The total spin of the ground state of a Heisenberg magnet on a graph of six sites and ten bonds

Site i has spin sᵢ and spin vector Sᵢ (ħ = 1). How large can the total spin of a ground state be, and how much does a larger spin cost?
  (a) H = 2S₁·S₂ + 2S₁·S₃ + 2S₂·S₃ + 2S₂·S₄ + S₂·S₅ + S₂·S₆ + 2S₃·S₄ + S₃·S₅ + S₃·S₆ + 2S₅·S₆, with all spins 1/2
  (b) H = 2S₁·S₂ + 2S₁·S₃ + S₂·S₃ + 2S₂·S₄ + S₂·S₅ + S₂·S₆ + 2S₃·S₄ + S₃·S₅ + S₃·S₆ + 2S₅·S₆, with all spins 1/2
  (c) H = 2S₁·S₂ + 2S₁·S₃ + 5S₂·S₃ + 2S₂·S₄ + 3S₂·S₅ + 2S₂·S₆ + 2S₃·S₄ + 3S₃·S₅ + 5S₃·S₆ + 2S₅·S₆, with spin 1/2 on sites 1, 2, 3 and 4; 3/2 on sites 5 and 6

(a) First take the state with
  S₂ + S₃ (spin 1) and S₁ + S₄ (spin 1) coupled to spin 0, with scalar product −2
  the singlet S₅·S₆ = −3/4
In a group of sites at its largest spin p, Sᵢ acts as sᵢ/p times the group's spin, and an inner bond gives sᵢsⱼ. A bond between separate factors of the state gives ⟨Sᵢᶻ⟩⟨Sⱼᶻ⟩. This gives ⟨H⟩ = 2·(−1/2) + 2·(−1/2) + 2·(1/4) + 2·(−1/2) + 2·(−1/2) + 2·(−3/4) = −5.

Over all pairs of a group with total spin S, Σ Sᵢ·Sⱼ = [S(S+1) − Σ sᵢ(sᵢ+1)]/2. Two groups of sites whose spins add up to p and q have, at total spin S, a scalar product of at least [S(S+1) − p(p+1) − q(q+1)]/2. When a block's field μ equals one of its allowed values of S, S(S+1)/2 − μS is least there. A multiplet of spin 1 or more has a member with Σᵢ Sᵢᶻ ≥ 1. On it, write H as the sum of the left sides in
  (4/5)[S₅·S₆ − (S₅ + S₆)ᶻ] ≥ (4/5)[(2 − 2·(3/4))/2 − 1] = −3/5
  (1/5)[(S₁ + S₄)·(S₂ + S₃) − (S₁ + S₂ + S₃ + S₄)ᶻ] ≥ (1/5)[(2 − 2·2)/2 − 1] = −2/5
  (2/5)[(S₂ + S₃)·(S₁ + S₄ + S₅) − (3/2)(S₁ + S₂ + S₃ + S₄ + S₅)ᶻ] ≥ (2/5)[(15/4 − 2 − 15/4)/2 − 9/4] = −13/10
  (2/5)[(S₂ + S₃)·(S₁ + S₄ + S₆) − (3/2)(S₁ + S₂ + S₃ + S₄ + S₆)ᶻ] ≥ −13/10
  S₁·S₂ + S₁·S₃ + S₂·S₃ ≥ (3/4 − 3·(3/4))/2 = −3/4
  S₂·S₃ + S₂·S₄ + S₃·S₄ ≥ −3/4
  (3/5)[S₂·S₅ + S₂·S₆ + S₅·S₆] ≥ (3/5)(3/4 − 3·(3/4))/2 = −9/20
  (3/5)[S₃·S₅ + S₃·S₆ + S₅·S₆] ≥ −9/20
  (7/5)Σᵢ Sᵢᶻ ≥ 7/5
The shared terms add up: 4/5 + 3/5 + 3/5 = 2 for S₅·S₆; −4/5 − (2/5)·(3/2) + 7/5 = 0 for S₅ᶻ, S₆ᶻ; 1/5 + 2/5 + 2/5 + 1 = 2 for S₁·S₂, S₁·S₃, S₂·S₄, S₃·S₄; −1/5 − (2/5)·(3/2) − (2/5)·(3/2) + 7/5 = 0 for S₁ᶻ, S₄ᶻ, S₂ᶻ, S₃ᶻ; 2/5 + 3/5 = 1 for S₂·S₅, S₃·S₅, S₂·S₆, S₃·S₆; 1 + 1 = 2 for S₂·S₃. So its energy is at least −23/5 = −4.6.

Every ground state therefore has spin 0, and reaching spin 1 costs at least −23/5 + 5 = 2/5 = 0.4. Numerically (uncertified) the two energies are −5.000 and −3.646, so that is 30% of the true cost.

(b) First take the state with
  S₁ + S₄ (spin 1) and S₂ + S₃ (spin 1) coupled to spin 0, with scalar product −2
  the singlet S₅·S₆ = −3/4
This gives ⟨H⟩ = 2·(−1/2) + 2·(−1/2) + 1/4 + 2·(−1/2) + 2·(−1/2) + 2·(−3/4) = −21/4 = −5.25.

A multiplet of spin 1 or more has a member with Σᵢ Sᵢᶻ ≥ 1. On it, write H as the sum of the left sides in
  (6/5)[S₅·S₆ − (S₅ + S₆)ᶻ] ≥ (6/5)[(2 − 2·(3/4))/2 − 1] = −9/10
  (3/10)[(S₁ + S₄)·(S₂ + S₃) − (S₁ + S₂ + S₃ + S₄)ᶻ] ≥ (3/10)[(2 − 2·2)/2 − 1] = −3/5
  (3/5)[(S₂ + S₃)·(S₁ + S₄ + S₅) − (3/2)(S₁ + S₂ + S₃ + S₄ + S₅)ᶻ] ≥ (3/5)[(15/4 − 2 − 15/4)/2 − 9/4] = −39/20
  (3/5)[(S₂ + S₃)·(S₁ + S₄ + S₆) − (3/2)(S₁ + S₂ + S₃ + S₄ + S₆)ᶻ] ≥ −39/20
  (1/2)[S₁·S₂ + S₁·S₃ + S₂·S₃] ≥ (1/2)(3/4 − 3·(3/4))/2 = −3/8
  (1/2)[S₂·S₃ + S₂·S₄ + S₃·S₄] ≥ −3/8
  (2/5)[S₂·S₅ + S₂·S₆ + S₅·S₆] ≥ (2/5)(3/4 − 3·(3/4))/2 = −3/10
  (2/5)[S₃·S₅ + S₃·S₆ + S₅·S₆] ≥ −3/10
  (21/10)Σᵢ Sᵢᶻ ≥ 21/10
Here 6/5 + 2/5 + 2/5 = 2 for S₅·S₆; −6/5 − (3/5)·(3/2) + 21/10 = 0 for S₅ᶻ, S₆ᶻ; 3/10 + 3/5 + 3/5 + 1/2 = 2 for S₁·S₂, S₁·S₃, S₂·S₄, S₃·S₄; −3/10 − (3/5)·(3/2) − (3/5)·(3/2) + 21/10 = 0 for S₁ᶻ, S₄ᶻ, S₂ᶻ, S₃ᶻ; 3/5 + 2/5 = 1 for S₂·S₅, S₃·S₅, S₂·S₆, S₃·S₆; 1/2 + 1/2 = 1 for S₂·S₃. So its energy is at least −4.65.

Every ground state therefore has spin 0, and reaching spin 1 costs at least −93/20 + 21/4 = 3/5 = 0.6. Numerically the two energies are −5.250 and −3.896, so that is 44% of the true cost.

(c) First take the state with
  S₂ + S₆ (spin 2) and S₃ + S₅ (spin 2) coupled to spin 0, with scalar product −6
  S₁ᶻ = S₄ᶻ = 1/2
This gives ⟨H⟩ = 5·(−3/8) + 3·(−9/8) + 2·(3/4) + 3·(3/4) + 5·(−9/8) + 2·(−27/8) = −111/8 = −13.875.

If the spins of two groups of sites add up to p ≥ q, the scalar product of their spin vectors is at least −q(p + 1). A multiplet of spin 3 or more has a member with Σᵢ Sᵢᶻ ≥ 3. On it, write H as the sum of the left sides in
  4(−S₁ᶻ) ≥ −2
  4(−S₄ᶻ) ≥ −2
  2S₃·S₆ ≥ −2·(1/2)·(5/2) = −5/2
  S₂·(S₁ + S₄ + S₅) ≥ −(1/2)·(7/2) = −7/4
  S₃·(S₁ + S₂ + S₄ + S₅ + S₆) ≥ −(1/2)·(11/2) = −11/4
  S₁·S₂ + S₁·S₃ + S₂·S₃ ≥ (3/4 − 3·(3/4))/2 = −3/4
  S₂·S₃ + S₂·S₄ + S₃·S₄ ≥ −3/4
  2[S₂·S₃ + S₂·S₅ + S₂·S₆ + S₃·S₅ + S₃·S₆ + S₅·S₆ − 2(S₂ + S₃ + S₅ + S₆)ᶻ] ≥ 2[(6 − 2·(3/4) − 2·(15/4))/2 − 4] = −11
  4Σᵢ Sᵢᶻ ≥ 12
Here −4 + 4 = 0 for S₁ᶻ, S₄ᶻ; 2 + 1 + 2 = 5 for S₃·S₆; 1 + 1 = 2 for S₁·S₂, S₂·S₄, S₁·S₃, S₃·S₄; 1 + 2 = 3 for S₂·S₅, S₃·S₅; 1 + 1 + 1 + 2 = 5 for S₂·S₃; −2·2 + 4 = 0 for S₂ᶻ, S₃ᶻ, S₅ᶻ, S₆ᶻ. So its energy is at least −23/2 = −11.5.

Every ground state therefore has spin at most 2, and reaching spin 3 costs at least −23/2 + 111/8 = 19/8 = 2.375. Numerically the two energies are −14.418 and −9.627, so that is 50% of the true cost.